Sum-rule bounds on the π polarizability of 1,3,4-thiadiazole

1,3,4-Thiadiazole, C₂H₂N₂S, is the planar ring S–CH–N–N–CH, numbered 1 to 5 in that order. The ring atoms lie on a circle in the yz plane, with z pointing from its centre to S1 and numbers increasing from +z towards +y, and outside bonds are radial. Its bonds, and their symmetric copies, are S1–C2 = 1.73, C2–N3 = 1.31, N3–N4 = 1.34 and C–H = 1.09 Å. Ĥ is the Coulomb Hamiltonian of 6 π electrons (38 more are frozen) in 5 orbitals: π₁² π₂² π₃² of Hartree–Fock (RHF) in cc-pVDZ, and the 2 virtual π combinations closest to the STO-3G space. Its rounded integrals define a finite-basis problem, not the continuum one. Energies are in Eh, with totals counted from E(RHF) = −583.271 Eh. The Fock levels are π₁ −0.598 (25% each on N3 and N4), π₂ −0.404 (68% on S1), π₃ −0.392 (33% each on C2 and C5), π₄ 0.179 (33% each on C2 and C5) and π₅ 0.290 (33% each on N3 and N4). Percentages are uncertified weights of orbitals on atoms and, below, of vectors in excitations i → a of the RHF determinant (only the largest are listed).

ψ is the lowest of 28 ¹A₁ states (in C₂v). An excited state n, at ω above it, has strength s = |⟨n|Z|ψ⟩|², where Z sums the electrons' coordinates. Bound α_zz = 2Σs/ω, and likewise α_yy, in atomic units, from the sums m_k = Σsωᵏ, which are expectation values in ψ, and a sharp floor under ω. Bounds are rounded outwards. Widths are taken from the printed bounds; other table entries, intermediate steps and diagnostics use unrounded values.

Z takes ψ into 27 excited ¹A₁ states, as 56% π₂ → π₄ and 33% π₃ → π₅. The lowest (55% π₂ → π₄) has ω ≥ Δ = 0.306. Both ψ and Δ come from an untimed diagonalization, and are then verified. The sums are m₀ = 3.63672, m₁ = 1.62475, m₂ = 0.771217 and m₃ = 0.391778. Putting every ω at Δ gives Unsöld's α_zz ≤ 2m₀/Δ = 7.2734/0.306 ≈ 23.8. The mean is a₁ = m₁/m₀ = 0.44676, so by convexity α_zz ≥ 7.2734/0.44676 ≈ 16.2. With the variance b₁² = m₂/m₀ − a₁² ≈ 0.01247, the worst case is a 2×2 matrix with elements a₁, b₁ and a* that has one level at Δ. That needs a* = 0.306 + 0.01247/(0.44676 − 0.306) ≈ 0.3946, so α_zz ≤ 7.2734/(0.44676 − 0.01247/0.3946) ≈ 17.6. From m₃ the true element is a₂ ≈ 0.5949, and 7.2734/(0.44676 − 0.01247/0.5949) ≈ 17.08 is a lower bound again. In general the sums through m_2k fix k Lanczos steps, and α_zz = 2m₀/(a₁ − b₁²/(a₂ − b₂²/…)). As the derivatives of 1/ω alternate in sign, this is too low when cut off after a_k (Gauss), and too high when closed by the a* that puts a pole at Δ (Radau):
k | a_k | b_k | a* | α_zz ≥ | ≤ | width/middle
1 | 0.4468 | 0.1117 | 0.3946 | 16.2 | 17.6 | 8.3%
2 | 0.5949 | 0.2253 | 0.5593 | 17.08 | 17.24 | 0.93%
3 | 0.9182 | 0.3529 | 0.6531 | 17.168 | 17.195 | 0.16%
4 | 1.075 | 0.4461 | 0.7777 | 17.1822 | 17.1876 | 0.031%
5 | 1.181 | 0.5684 | 1.108 | 17.1853 | 17.1868 | 0.0087%

The 5 steps take 0.4 ms. At k = 2, Gauss puts the rounded strengths 2.823 at 0.387 and 0.813 at 0.655, and Radau 0.946 at 0.306, 2.514 at 0.473 and 0.177 at 0.822. The uncertified spectrum's main lines are 0.521 at 0.307 (55% π₂ → π₄), 1.72 at 0.391 (28% π₂ → π₄) and 1.04 at 0.532 (52% π₁ → π₄). Radau's pole at Δ gives 36% of its bound, and the real level 20% of α_zz. The upper side has 31% of the unrounded slack. The oscillator strengths sum to 2m₁ = 3.25, against 6 active electrons.

Y takes ψ into 22 excited ¹B₂ states, as 67% π₃ → π₄ and 27% π₂ → π₅. The lowest (71% π₃ → π₄) has ω ≥ Δ = 0.376. Here m₀ = 2.804, so α_yy ≤ 5.608/0.376 ≈ 15.0, and then:
k | a_k | b_k | a* | α_yy ≥ | ≤ | width/middle
1 | 0.4416 | 0.07507 | 0.4620 | 12.70 | 13.07 | 2.9%
2 | 0.8612 | 0.3053 | 0.6095 | 12.892 | 12.935 | 0.33%
3 | 0.8330 | 0.3844 | 1.037 | 12.9214 | 12.9287 | 0.056%

By each table's last row, the difference α_zz − α_yy lies in [4.2566, 4.2654], and its sign is settled at k = 1. At a frequency ν < 0.306, 2/ω becomes 1/(ω − ν) + 1/(ω + ν). At k = 5, the ν² coefficient of α_zz lies in [109.91, 110.18], and α_zz(ν) in:
ν | k = 1 | k = 2 | k = 5
0.092 | [17.0, 18.7] | [18.00, 18.28] | [18.1776, 18.1823]
0.18 | [19.4, 23.5] | [21.3, 22.4] | [21.895, 21.943]
0.28 | [26.8, 67.9] | [33.7, 54.9] | [40.5, 45.8]